Weighted clusters for the spin-1 Heisenberg model with single-ion anisotropy on a four-coordinated trigonal net, J = (1, 1, 0.3), Δ = 1, D = −0.5

Spins 1 sit on an infinite four-coordinated trigonal net. Its 3D cell has twelve sites (A1 to A12), and A5(1,0,1) is A5 shifted by (1,0,1) cells. Each cell's 24 bonds form three symmetry classes:
class 1, J₁ = 1: A1–A3, A2–A7, A4–A5(1,0,1), A6–A9(0,0,1), A8–A10, A11–A12 (making dimers)
class 2, J₂ = 1: A1–A4, A1–A6, A2–A5, A2–A12(0,0,−1), A3–A5(1,1,0), A3–A9(1,0,0), A4–A7(0,−1,0), A6–A10(−1,−1,0), A7–A11(−1,0,0), A8–A9, A8–A12(0,1,−1), A10–A11 (making hexagons)
class 3, J₃ = 0.3: A1–A2, A3–A10, A4–A12, A5–A6(0,0,−1), A7–A8, A9–A11(−1,0,−1) (making dimers)
H = Σ J (SˣᵢSˣⱼ + SʸᵢSʸⱼ + Δ SᶻᵢSᶻⱼ) + D Σ (Sᶻᵢ)² counts each bond once, with Δ = 1, D = −0.5 and ħ = 1. Bound the ground-state energy per site, e.

Bounds are rounded outwards (lower ones down, upper ones up). Gaps and percentages come from the printed numbers.

Let t₁, t₂, t₃ be the means of ⟨SˣSˣ + SʸSʸ⟩ over each class, z₁, z₂, z₃ those of ⟨SᶻSᶻ⟩ over each class and q that of ⟨(Sᶻ)²⟩ over the sites. Then e = 0.5 t₁ + t₂ + 0.15 t₃ + 0.5 z₁ + z₂ + 0.15 z₃ − 0.5 q. One bond splits by its total Sᶻ, with levels −2, 1, −1, −1, 1, 1 in classes 1 and 2; −0.6, 0.3, −0.3, −0.3, 0.3, 0.3 in class 3. (Sᶻ)² is 0 or 1. Term by term, e ≥ −(3/2) × 2 − (1/2) × 0.6 − 0.5 = −3.8000.

Any state bounds e from above. These repeat a unit along the given cell vectors, perhaps with commuting or disjoint gates on top, so that interval arithmetic can evaluate them on the infinite lattice.
optimized unit | repeated by | e ≤
twelve unentangled spins | (1,0,0) (0,1,0) (0,0,1) | −2.15 + 10⁻⁶
four 6-site clusters | (1,2,0) (1,0,0) (0,0,1) | −2.3047
four 6-site clusters joined by twelve 2-site gates | (1,2,0) (1,0,0) (0,0,1) | −2.3852

For Anderson's cluster bound, spread one cell's total couplings, 6 for t₁, 12 for t₂, 1.8 for t₃, 6 for z₁, 12 for z₂, 1.8 for z₃ and −6 for q, over the matching terms in a cluster, to make an operator W. Averaged over its symmetry copies, ⟨W⟩ = 12e in the ground state, so e ≥ λ/12 for its lowest eigenvalue λ. The weights can be tuned, and other terms added with weights that cancel over equivalent places, since neither changes that average. These are five of 38 clusters tried with tuned weights, each the best trade-off of bound and simplicity in its size range, except III, picked as a weaker contrast:
I, A1 with its four neighbours: A1, A2, A6, A4, A3
II, A1 with its four neighbours and one further site: A1, A2, A6, A4, A3, A10(−1,−1,0)
III, a class-1 bond with four of its six neighbours: A1, A3, A2, A10, A6, A5(1,1,0)
IV, a class-2 bond with five of its six neighbours: A1, A4, A2, A7(0,−1,0), A6, A3, A5(1,0,1)
V, a class-2 bond with its six neighbours and one further site: A1, A4, A12, A2, A7(0,−1,0), A6, A3, A5(1,0,1), A11

The table has certified lower bounds on e, with the number of free weights in brackets. The gap is from a row's best bound to the best trial state's energy, relative to 2.0519, that state's depth below the infinite-temperature energy −1/3.
cluster | sites | bonds by class | equal weights | tuned weights | added pair terms | added three-site terms | gap | seconds
I | 5 | 1+2+1 | −2.5733 | −2.4962 (6) | −2.4962 (7) | none free | 5.4% | 0.2
II | 6 | 1+3+1 | −2.6376 | −2.4944 (9) | −2.4859 (14) | −2.4855 (21) | 4.9% | 0.9
III | 6 | 1+2+2 | −2.7746 | −2.7347 (2) | none free | none free | 17% | 0.4
IV | 7 | 2+3+1 | −2.5638 | −2.4826 (12) | −2.4774 (24) | −2.4769 (52) | 4.5% | 3
V | 9 | 3+3+2 | −2.6211 | −2.4756 (18) | −2.4556 (47) | not run | 3.4% | 47
On V, tuned weights close 62% of the gap from −2.6211 and added pair terms 8.5%. The 5 sites of I beat the 6 of III by 0.2385.

Number the sites of I from 1 to 5. Each row's terms share its weight evenly.
for | terms | equal weight | mean in a ground state of that W | tuned weight
t₁ | 1–5 | 6 | −0.538 | 6
t₂ | 1–3 | 6 | −0.538 | 6
t₂ | 1–4 | 6 | −0.538 | 6
t₃ | 1–2 | 1.8 | −0.164 | 1.8
z₁ | 1–5 | 6 | −0.779 | 6
z₂ | 1–3 | 6 | −0.779 | 6
z₂ | 1–4 | 6 | −0.779 | 6
z₃ | 1–2 | 1.8 | −0.762 | 1.8
q | 1 | −1.2 | 0.817 | −10.3
q | 2 | −1.2 | 0.993 | 0.6
q | 3 | −1.2 | 0.926 | 1.2
q | 4 | −1.2 | 0.926 | 1.3
q | 5 | −1.2 | 0.926 | 1.2
Equal weights let q be 0.817 on site 1 but 0.993 on the equivalent site 2. Tuning gives these two terms the weights −10 and 0.60, and both means become 0.823 in a mixture of the tuned W's lowest states. For total Sᶻ = 0, 1, 2, 3, 4, W's lowest levels are −29.9600, −29.9556, −29.9582, −29.9521, −5.1298, and no other sector goes below the least of them. With these rounded weights, interval Cholesky factorization proves W ≥ −29.9600, so e ≥ −2.4967. The table's −2.4962 comes from a separate certificate, with the weights tuned to seven decimals.

The best lower bound is the table's entry for V with added pair terms, whose certificate isn't printed. So −2.4556 ≤ e ≤ −2.3852, which is 0.2352 to 0.3056 below the unentangled state's −2.15.
uncertified mean | optimum of cluster V | best trial state | difference × coefficient in e
t₁ | −0.5719 | −0.3215 | 0.1252
t₂ | −0.5697 | −0.3240 | 0.2457
t₃ | −0.2880 | 0.0000 | 0.0432
z₁ | −0.7030 | −0.8731 | −0.0851
z₂ | −0.6985 | −0.8736 | −0.1751
z₃ | −0.6176 | −0.8455 | −0.0342
q | 0.8279 | 0.9271 | −0.0496
The last column adds up to 0.0701, which differs from cluster V's gap of 0.0704 owing to rounding.

Retuning cluster IV, without added terms, at other values of D gives these bounds, beside some of its uncertified means:
D | e ≥ | q
−1.1 | −3.0022 | 0.90
−0.9 | −2.8238 | 0.88
−0.7 | −2.6500 | 0.85
−0.3 | −2.3237 | 0.77
−0.1 | −2.1763 | 0.70
0.3 | −1.9237 | 0.57
Used as a trial state at another D, the original ground state has energy e + (q)(D + 0.5), which can't be below that row's bound. Since e ≤ −2.3852, D = 0.3 gives q ≥ (−1.9237 + 2.3852)/0.8 ≥ 0.576.